Power iteration with two-sided bounds for two electrons on a sawtooth ring of three triangles

The bonds ⟨ij⟩ are 1–2, 1–3, 1–5, 1–6, 2–3, 3–4, 3–5, 4–5, 5–6. An up and a down electron hop with amplitude −t, and have energy U on the same site and V on bonded sites. Enclose the lowest eigenvalue E₀ for
  (a) t = 1; U = −2; V = 0
  (b) t = 1; U = −4; V = 0
  (c) t = 1; U = 3; V = −1

Bounds are rounded outwards (lower ones down, upper ones up). Percentages come from the rounded numbers as printed.

(a) Let ψ depend on the particles' sites, in the order named. No off-diagonal element is positive, so by Perron–Frobenius some ground state is nonnegative and has every symmetry. Up to the site permutations (1 3 5)(2 4 6) and (1 3)(4 6), and exchanging the electrons, the amplitudes (with their weights) are ψ₁ on [1,1] (3), ψ₂ on [1,2] (12), ψ₃ on [1,3] (6), ψ₄ on [1,4] (6), ψ₅ on [2,2] (3), ψ₆ on [2,4] (6). The weight w counts the configurations that share an amplitude. H is symmetric for the squared norm Σ wψ², and ⟨H⟩ = Σ wψ(Hψ)/Σ wψ². On the amplitudes, H acts as
  (Hψ)₁ = −2ψ₁ − 4ψ₂ − 4ψ₃
  (Hψ)₂ = −ψ₁ − ψ₂ − ψ₃ − ψ₄ − ψ₅ − ψ₆
  (Hψ)₃ = −2ψ₁ − 2ψ₂ − 2ψ₃ − 2ψ₄
  (Hψ)₄ = −2ψ₂ − 2ψ₃ − 2ψ₆
  (Hψ)₅ = −4ψ₂ − 2ψ₅
  (Hψ)₆ = −2ψ₂ − 2ψ₄

For any positive ψ, E₀ lies between the least and the greatest ratio Hψ/ψ (Collatz–Wielandt), taken entry by entry. A well-chosen constant minus H amplifies the ground state. Apply −H repeatedly, removing common factors. Each row gives valid bounds, rounded outwards, with the first entry that sets each, and the best are kept:
ψ | Hψ | least ratio | greatest ratio
(1, 1, 1, 1, 1, 1) | (−10, −6, −8, −6, −6, −4) | −10.0000 (ψ₁) | −4.0000 (ψ₆)
(5, 3, 4, 3, 3, 2) | (−38, −20, −30, −18, −18, −12) | −7.6000 (ψ₁) | −6.0000 (ψ₄)
(19, 10, 15, 9, 9, 6) | (−138, −68, −106, −62, −58, −38) | −7.2632 (ψ₁) | −6.3333 (ψ₆)
(69, 34, 53, 31, 29, 19) | (−486, −235, −374, −212, −194, −130) | −7.0567 (ψ₃) | −6.6896 (ψ₅)
(486, 235, 374, 212, 194, 130) | (−3408, −1631, −2614, −1478, −1328, −894) | −7.0124 (ψ₁) | −6.8453 (ψ₅)
The last ψ has ⟨H⟩ = −18784332/2694516 ≤ −6.9713.

Hence −7.0124 ≤ E₀ ≤ −6.9713, a gap of 0.83% of the trial energy's depth below the best unsymmetrized configuration (at −2). Numerically (uncertified) E₀ ≈ −6.9717, so the lower bound has over 99% of the slack.

(b) Now
  (Hψ)₁ = −4ψ₁ − 4ψ₂ − 4ψ₃
  (Hψ)₂ = −ψ₁ − ψ₂ − ψ₃ − ψ₄ − ψ₅ − ψ₆
  (Hψ)₃ = −2ψ₁ − 2ψ₂ − 2ψ₃ − 2ψ₄
  (Hψ)₄ = −2ψ₂ − 2ψ₃ − 2ψ₆
  (Hψ)₅ = −4ψ₂ − 4ψ₅
  (Hψ)₆ = −2ψ₂ − 2ψ₄

Apply −1 − H repeatedly:
ψ | Hψ | least ratio | greatest ratio
(1, 1, 1, 1, 1, 1) | (−12, −6, −8, −6, −8, −4) | −12.0000 (ψ₁) | −4.0000 (ψ₆)
(11, 5, 7, 5, 7, 3) | (−92, −38, −56, −30, −48, −20) | −8.3637 (ψ₁) | −6.0000 (ψ₄)
(81, 33, 49, 25, 41, 17) | (−652, −246, −376, −198, −296, −116) | −8.0494 (ψ₁) | −6.8235 (ψ₆)
(571, 213, 327, 173, 255, 99) | (−4444, −1638, −2568, −1278, −1872, −772) | −7.8533 (ψ₃) | −7.3411 (ψ₅)
The last ψ has ⟨H⟩ = −20054928/2597580 ≤ −7.7206.

Hence −7.8533 ≤ E₀ ≤ −7.7206, a gap of 3.6% of the trial energy's depth below the best unsymmetrized configuration (at −4). Numerically E₀ ≈ −7.7264, so the lower bound has 96% of the slack.

(c) Now
  (Hψ)₁ = 3ψ₁ − 4ψ₂ − 4ψ₃
  (Hψ)₂ = −ψ₁ − 2ψ₂ − ψ₃ − ψ₄ − ψ₅ − ψ₆
  (Hψ)₃ = −2ψ₁ − 2ψ₂ − 3ψ₃ − 2ψ₄
  (Hψ)₄ = −2ψ₂ − 2ψ₃ − 2ψ₆
  (Hψ)₅ = −4ψ₂ + 3ψ₅
  (Hψ)₆ = −2ψ₂ − 2ψ₄

Apply 2 − H repeatedly:
ψ | Hψ | least ratio | greatest ratio
(1, 1, 1, 1, 1, 1) | (−5, −7, −9, −6, −1, −4) | −9.0000 (ψ₃) | −1.0000 (ψ₅)
(7, 9, 11, 8, 3, 6) | (−59, −53, −81, −52, −27, −34) | −9.0000 (ψ₅) | −5.6666 (ψ₆)
(73, 71, 103, 68, 33, 46) | (−477, −465, −733, −440, −185, −278) | −7.1166 (ψ₃) | −5.6060 (ψ₅)
(623, 607, 939, 576, 251, 370) | (−4315, −3973, −6429, −3832, −1675, −2366) | −6.9262 (ψ₁) | −6.3945 (ψ₆)
The last ψ has ⟨H⟩ = −92982240/13877160 ≤ −6.7003.

Hence −6.9262 ≤ E₀ ≤ −6.7003, a gap of 4.0% of the trial energy's depth below the best unsymmetrized configuration (at −1). Numerically E₀ ≈ −6.7057, so the lower bound has 98% of the slack.